Free energy of a spin-1/2 Heisenberg cluster of seven sites

Quantum spins a, b, c, d, e, f, g of size 1/2 have H = ΣJ S·S′ = a·e + a·f + b·e + b·f + c·e + c·f + d·e + d·f + 2 (b·g + e·f). With ħ and Boltzmann's constant 1, bound F = −T ln Z at T = 1.

Bounds are rounded outwards (lower ones down, upper ones up), and the gaps between them come from the printed numbers.

There are 2⁷ = 128 states. With X = S(S + 1) = 3/4, the means mₙ of Hⁿ over them are m₁ = 0, m₂ = ΣJ²XX′/3 = (8×(3/4)² + 2×4×(3/4)²)/3 = 3 and, with four triangles, aef, bef, cef and def, m₃ = (2/3)ΣΠ(JX) − ΣJ³XX′/6 = (2/3)(4×27/32) − (27/2)/6 = 0. Exact integer traces give the next ones as 39/2, −105/16, 5181/32, −3927/32.

Adding angular momenta, e·(a + b + c + d) ≥ −3/2, f·(a + b + c + d) ≥ −3/2, 2 b·g ≥ −3/2 and 2 e·f ≥ −3/2, so H ≥ −6. Parallel spins give the ceiling 3.

Z/128 is the mean over the spectrum of φ(x) = exp(−x), whose derivatives alternate in sign. A Gauss, Radau or Lobatto rule replaces the spectrum by a few weighted nodes with the same first K moments. It fixes none, one or both of those two ends as nodes, and the others are the roots of an orthogonal polynomial. By Hermite's remainder it overestimates Z if it has a node at −6, and otherwise underestimates it.
K = 2: Radau gives (1/13) φ(−6) + (12/13) φ(1/2) ≈ 31.03 + 0.56, so F ≥ −8.305.
   Radau gives (3/4) φ(−1) + (1/4) φ(3) ≈ 2.039 + 0.012, so F ≤ −5.570.
K = 3: Lobatto gives (2/81) φ(−6) + (125/162) φ(−3/5) + (11/54) φ(3) ≈ 9.96 + 1.41 + 0.01, so F ≥ −7.284.
   Gauss, from the roots of x² − 3, gives 0.5000 φ(−√3) + 0.5000 φ(√3) ≈ 2.826 + 0.088, so F ≤ −5.921.
K = 4: Radau, from the roots of 22x² − 14x − 59, gives (7/817) φ(−6) + 0.574855 φ((7 − √1347)/22) + 0.416577 φ((7 + √1347)/22) ≈ 3.4566 + 2.2176 + 0.0571, so F ≥ −6.598.
   Radau, from the roots of 4x² + 7x − 5, gives 0.30824 φ((−7 − √129)/8) + 0.55714 φ((−7 + √129)/8) + (7/52) φ(3) ≈ 3.058 + 0.323 + 0.007, so F ≤ −6.072.
K = 5: Lobatto, from the roots of 776x² + 833x − 1285, gives (70/21653) φ(−6) + 0.3908 φ(−1.931) + 0.4873 φ(0.8575) + (973/8198) φ(3) ≈ 1.304 + 2.695 + 0.207 + 0.006, so F ≥ −6.290.
   Gauss, from the roots of 8x³ + 5x² − 52x − 15, gives 0.18292 φ(−2.7445) + 0.5439 φ(−0.2842) + 0.2732 φ(2.404) ≈ 2.846 + 0.723 + 0.025, so F ≤ −6.131.
K = 6: Radau, from the roots of 46704x³ + 40x² − 285026x − 9395, gives 0.0011060 φ(−6) + 0.23926 φ(−2.454) + 0.51397 φ(−0.03297) + 0.24566 φ(2.486) ≈ 0.446 + 2.784 + 0.531 + 0.020, so F ≥ −6.183.
   Radau, from the roots of 672x³ + 1480x² − 2513x − 2585, gives 0.12296 φ(−3.0190) + 0.4834 φ(−0.7921) + 0.3067 φ(1.609) + (371/4268) φ(3) ≈ 2.517 + 1.067 + 0.061 + 0.004, so F ≤ −6.146.

Twenty traces took <0.01 s. Gaps are relative to −T ln 128 − F, which is 1.30 at the last row's midpoint, and K = 11 is skipped.
K | F ≥ | F ≤ | gap
6 | −6.183 | −6.146 | 2.8%
7 | −6.1552 | −6.1496 | 0.43%
8 | −6.1517 | −6.1504 | 0.10%
9 | −6.15082 | −6.15063 | 0.015%
10 | −6.150711 | −6.150677 | 0.0026%
12 | −6.15068174 | −6.15068132 | 3.2×10⁻⁵%
For the lower bound at K = 6, the bond-by-bond floor −9 gives −6.266, and the floor −3.68 from a certified diagonalization gives −6.157.

The susceptibility has χT = tr M²e^(−H/T)/Z, with M = ΣSᶻ. The same rules bound that trace, on the spectrum weighted by M², and it is divided by the opposite bound on Z. The mean of M² over all states is ΣX/3 = 7/4, that of M²H is (2/9)ΣJXX′ = 3/2, and higher powers of H give 13/2, 45/4, 353/8, 5471/64. With K = 12:
T | F ≥ | F ≤ | χT ≥ | χT ≤
4 | −19.779 | −19.778 | 1.417 | 1.418
2 | −10.422 | −10.421 | 1.172 | 1.173
1 | −6.151 | −6.150 | 0.863 | 0.864
1/2 | −4.471 | −4.469 | 0.582 | 0.584
1/4 | −4.06 | −3.91 | 0.20 | 1.05